Boundary terms in a cluster bound for the ionic Hubbard model on a chain with triangles, hexagons and six sites per cell at n = 1/4

Spin-½ electrons move on an infinite one-dimensional lattice with sites A, B, C, D, E and F in each cell. Each cell's bonds, with the far end's cell offset in brackets, are of four types:
  α: A–E, D–E, B–A(1), D–B(1)
  β: B–E
  γ: B–F, E–F
  δ: C–F, C–F(1)
Coordination numbers are 2 for A, C and D, and 4 for B, E and F.

  H = −Σ_bonds t T_ij + Σ_sites [U d_i + ε n_i],

with T_ij = Σ_σ (c†_iσ c_jσ + h.c.), n_i = n_i↑ + n_i↓ and d_i = n_i↑ n_i↓. Here t = 1 and U = 3; ε = −1 on A and D; ε = 1 on B, C, E and F. There are n = 1/4 electrons per site, or 3/2 per cell, and e is the ground-state energy per site.

Take the cluster A0 B0 C0 D0 E0 F0, with sites numbered 1 to 6 in that order. Sites are named by position, so B1 is site B of cell 1. Which equalities between the means of equivalent operators raise its lower bound on e most, starting from equal weights?

Bounds are rounded outwards (lower ones down, upper ones up). Gaps and percentages come from the printed numbers.

Averaging a ground state over the lattice's symmetries keeps its energy and gives equivalent terms equal means. The equivalent sites are A ~ D and B ~ E. So if a cluster operator h has the same total coefficient, for each type of term, as one cell of H − μ Σ n_i, then 6e − 1.5μ = ⟨h⟩, which is at least the lowest level λ of h over all sectors of particle number and Sᶻ. Each bound has its own best μ, and a cluster's means refer to a mixture of the lowest states of h with the right density. The cluster has the bonds α 15 45, β 25, γ 26 56, δ 36. Equal weights give
  h = −2(T_15 + T_36 + T_45) − (T_25 + T_26 + T_56) + 3(d_1 + d_2 + d_3 + d_4 + d_5 + d_6) − (n_1 + n_4) + (n_2 + n_3 + n_5 + n_6) − μ[(n_1 + n_2 + n_3 + n_4 + n_5 + n_6)],
and e ≥ −0.7657 at μ ≈ −2.66. The largest sector has 400 states. Some of the means that should agree are (uncertified)
  d_2 0.001, d_5 0.038;
  n_2 0.069, n_5 0.488;
  T_26 0.175, T_56 0.458.

Upper bounds come from trial states. Uncorrelated sites, filled at random so as to minimize just the on-site terms, have energy −0.25. A Hartree–Fock state (local spins up to 0.07, a net spin of 0.03 per site) gives e ≤ −0.5614. Matrix-product states of bond dimension 16, 40 and 100 give e ≤ −0.5717, −0.5775 and −0.5791. A gap is the distance from a lower bound to −0.5791, relative to the energy −0.25 + 0.5791 = 0.3291 gained over the uncorrelated sites.

If operators O₁ and O₂ are equivalent in the lattice, a multiple of O₁ − O₂ may be added to h, and the best one forces ⟨O₁⟩ = ⟨O₂⟩. We write X_ij = Σ_σ (c†_iσ c_jσ + h.c.) n_i,−σ, Y_ij = Σ_σ (c†_iσ c_jσ + h.c.)(n_i,−σ − n_j,−σ)² and R_kij = c†_k↑ c†_k↓ (c_i↓ c_j↑ + c_j↓ c_i↑) + h.c. For the five types of operator whose means disagree most, among simple ones on up to three orbitals, imposing just the most violated relation gives
  n_5 − n_2, with mean 0.419: e ≥ −0.6832;
  T_56 − T_26, with mean 0.283: e ≥ −0.7147;
  T_35 − T_23, with mean 0.146: e ≥ −0.7513;
  Y_56 − Y_26, with mean 0.099: e ≥ −0.7450;
  X_56 − X_26, with mean 0.088: e ≥ −0.7430.
Each step below makes such trials and keeps the best, reoptimizing all coefficients. An arrow is a translation, and ~ another symmetry.
step | O₁ | O₂ | their sites | ⟨O₁⟩, ⟨O₂⟩ before | both after | lower bound | its rise as a share of the starting gap
1 | n_5 | n_2 | E0 ~ B0 | 0.488, 0.069 | 0.295 | −0.6832 | 44%
2 | X_56 | X_26 | E0 F0 ~ B0 F0 | 0.053, 0.030 | 0.047 | −0.6819 | 0.7%
3 | T_23 | T_35 | B0 C0 ~ C0 E0 | 0.246, 0.242 | 0.244 | −0.6818 | 0.1%
4 | R_526 | R_256 | E0 B0 F0 ~ B0 E0 F0 | 0.050, 0.044 | 0.047 | −0.6817 | 0.1%

Steps 2, 3 and 4 bring in operators that h did not contain. Rounded to three decimals, the final certificate, at μ = −2.446, adds to h
  2.142(n_5 − n_2) + 0.601(X_56 − X_26) + 0.574(T_23 − T_35) + 0.287(R_526 − R_256).
With 0, 1, 2, … electrons the lowest levels are about 0.00, −0.421, −0.421, 0.80, 2.20, 4.70, 7.71, 11.52, 15.66, 23.50, 32.04, 41.08, 51.35. The proved minimum gives e ≥ [−0.4209 − 2.446 × 1.5]/6 ≥ −0.6817.

Optimizing the weights of H's terms imposes 6 relations and gives −0.6816. Whole families, with S_i the spin at i, P_ij = c†_i↑ c†_i↓ c_j↓ c_j↑ + h.c. and S_ij = ½ c†_i σ c_j + h.c. (σ being the Pauli matrices), add to that:
family | more relations | lower bound | share of that gap closed
+ the families on up to two orbitals together | 52 | −0.6815 | 0.1%
The families T_ij, n_i n_j, Y_ij, n_k T_ij, R_kij, S_i·S_j, X_ij, S_k·S_ij, P_ij, n_i d_j, d_i d_j, d_k T_ij, n_k n_i n_j, n_k S_i·S_j and d_k S_i·S_j, with 158 relations in all, gain next to nothing alone and have no row. The last row took 0.2 s from a warm start, and the four chosen relations reach 99.8% of its gain over their starting point.

The gap 0.1024 of the best bound splits among the terms of H by the difference of their uncertified means:
term | coefficient per site | mean in the bound | in the best trial state | part of the gap
n_i on A and D | −1/3 | 0.345 | 0.383 | −0.013
d_i on B and E | 1 | 0.012 | 0.010 | −0.002
n_i on B and E | 1/3 | 0.295 | 0.272 | −0.008
n_i on C | 1/6 | 0.052 | 0.038 | −0.002
n_i on F | 1/6 | 0.169 | 0.153 | −0.003
T_ij on α bonds | −2/3 | 0.627 | 0.515 | 0.075
T_ij on β bonds | −1/6 | 0.576 | 0.464 | 0.019
T_ij on γ bonds | −1/3 | 0.442 | 0.391 | 0.017
T_ij on δ bonds | −1/3 | 0.187 | 0.126 | 0.020
Three smaller terms, not listed, make up −0.001.

Result: −0.6815 ≤ e ≤ −0.5791, a gap of 31%. The lower bound comes from adding the families on up to two orbitals together, by a separate certificate that is not shown. The best mean-field energy found, −0.5614, is too high by 0.0177 to 0.1201.